A particle in a polyomino of 14 squares with three partitions

· A · · ·
B C D · ·
E F G H I
J K L M N

A to N are unit squares. Walls of zero thickness stand between F and G, between H and I and between L and M. Bound the lowest eigenvalue λ of the continuum −∇² in the lettered region, with ψ = 0 on its walls. Then bound the probabilities of some well-occupied squares.

Bounds, including those on probabilities, are rounded outwards (lower ones down, upper ones up). Gaps and the probabilities' ranges come from the printed bounds.

Enlarging the region lowers λ, so the enclosing 5×4 box gives λ ≥ π²(1/25 + 1/16) ≥ 1.011. Rounding it into a disc of the same area 14 also lowers it (Faber–Krahn), so λ ≥ 2.4048²π/14 ≥ 1.297. Along a wall-to-wall chord of length ℓ, the kinetic energy is at least π²/ℓ² per unit probability. Summed over the axis-parallel chords through a point, 1/ℓ² is 1/16 + 1/9 = 25/144 in C and K; 1/9 + 1/9 = 2/9 in B, D, J and L; 1/16 + 1/4 = 5/16 in F; 1/9 + 1/4 = 13/36 in E and G; 1/4 + 1/4 = 1/2 in H, M and N; 1/16 + 1 = 17/16 in A; and no less in I. So λ ≥ 25π²/144 ≥ 1.713.

The inscribed 2×3 rectangle BCEFJK gives λ ≤ 13π²/36 ≤ 3.565. A better trial state mixes the normalized ground states of four rectangles, each extended by zero: u₁ on BCEFJK (2×3, level 3.565), u₂ on ACFK (1×4, level 10.49), u₃ on BCD (3×1, level 10.97) and u₄ on JKL (3×1, level 10.97). Where they overlap, (∫uᵢuⱼ, ∫∇uᵢ·∇uⱼ) is (0.534, 1.65) for u₁u₂; (0.290, 0.637) for u₁u₃ and u₁u₄; (0.415, 0.712) for u₂u₃; (0.171, 0.295) for u₂u₄. These are rounded to the safe side, and ψ = 50u₁ + 2u₂ + 3u₃ + 3u₄ has ∫ψ² ≥ 2809.832 and ∫|∇ψ|² ≤ 9876.204, so λ ≤ 3.515.

Hersch's method gives each shared edge its own number p, and adds p∫ψ² over that edge to the energy on one side and −p∫ψ² on the other, which changes nothing in total. Each square then separates into intervals with these Robin coefficients at their ends (∞ at walls), and λ is at least the lowest square's level. The table gives each interval's two coefficients and its ground state, with rounded constants and coordinates measured within the square, and adds up the exact levels, each rounded down.

square | x ends: ground state | y ends: ground state | level ≥
A | (∞, ∞): sin(πx) | (−2.6, ∞): sinh(2.57(1−y)) | 9.869 − 6.604 = 3.265
B | (∞, −0.5): sin(1.17x) | (−0.4, ∞): sin(1.26(1−y)) | 1.358 + 1.598 = 2.956
C | (0.5, 1.3): cos(1.21x − 0.39) | (0.1, 2.6): sin(1.22(1−y) + 0.44) | 1.468 + 1.477 = 2.945
D | (−1.3, ∞): sinh(0.978(1−x)) | (0.9, ∞): sin(1.99(1−y)) | −0.956 + 3.978 = 3.022
E | (∞, −0.2): sin(1.43x) | (0.7, 0.4): cos(0.995y − 0.61) | 2.050 + 0.990 = 3.040
F | (0.2, ∞): sin(1.69(1−x)) | (0.2, −0.1): cos(0.278y − 0.62) | 2.851 + 0.077 = 2.928
G | (∞, 1.5): sin(2.17x) | (−0.5, −0.9): cosh(1.28y − 0.41) | 4.728 − 1.645 = 3.083
H | (−1.5, ∞): sinh(1.29(1−x)) | (1.6, ∞): sin(2.20(1−y)) | −1.659 + 4.838 = 3.179
I | (∞, ∞): sin(πx) | (−2.6, ∞): sinh(2.57(1−y)) | 9.869 − 6.604 = 3.265
J | (∞, −0.1): sin(1.50x) | (∞, −0.7): sin(0.921y) | 2.263 + 0.847 = 3.110
K | (0.1, 1.1): cos(0.958x − 0.10) | (∞, −0.2): sin(1.43y) | 0.918 + 2.050 = 2.968
L | (−1.1, ∞): sinh(0.553(1−x)) | (∞, 0.5): sin(1.84y) | −0.307 + 3.373 = 3.066
M | (∞, 1.8): sin(2.25x) | (∞, −1.6): sinh(1.43y) | 5.046 − 2.031 = 3.015
N | (−1.8, ∞): sinh(1.68(1−x)) | (∞, 2.6): sin(2.40y) | −2.819 + 5.744 = 2.925

Hence λ ≥ 2.925, set by N. Subdividing tightens this. Each row below uses the optimal p on its grid for the lower bound, and Rayleigh–Ritz with piecewise biquadratic functions for the upper one. Graded parts grow as 1:3:5:… from both ends.

parts per side | numbers p | functions | lower | upper | gap/upper | time
1 | 16 | 32 | 2.987 | 3.343 | 11% | 10 ms
2 equal | 88 | 176 | 3.110 | 3.300 | 5.8% | 20 ms
4 equal | 400 | 800 | 3.187 | 3.282 | 2.9% | 50 ms
8 equal | 1696 | 3392 | 3.227 | 3.273 | 1.4% | 0.2 s
8 graded | 1696 | 3392 | 3.247 | 3.268 | 0.64% | 0.2 s
16 graded | 6976 | 13952 | 3.2594 | 3.2656 | 0.19% | 1.3 s

The certificate's 2.925 closes 78% of the gap between the chords' 1.713 and the upper bound 3.2656.

Add a potential ±v where the ground state has probability P. As a trial state it gives λ(±v) ≤ λ ± vP, so with λ ≤ 3.2656, Hersch's lower bounds on λ(+v) and λ(−v) confine P.

place | v | λ(+v) ≥ | λ(−v) ≥ | proved range of P | best trial state
F | 0.5 | 3.3940 | 3.1094 | 25.6% to 31.3% | 28.5%
E | 0.5 | 3.3773 | 3.1253 | 22.3% to 28.1% | 25.3%
C | 0.5 | 3.3328 | 3.1658 | 13.4% to 20.0% | 16.5%
K | 1 | 3.3436 | 3.1401 | 7.8% to 12.6% | 10.0%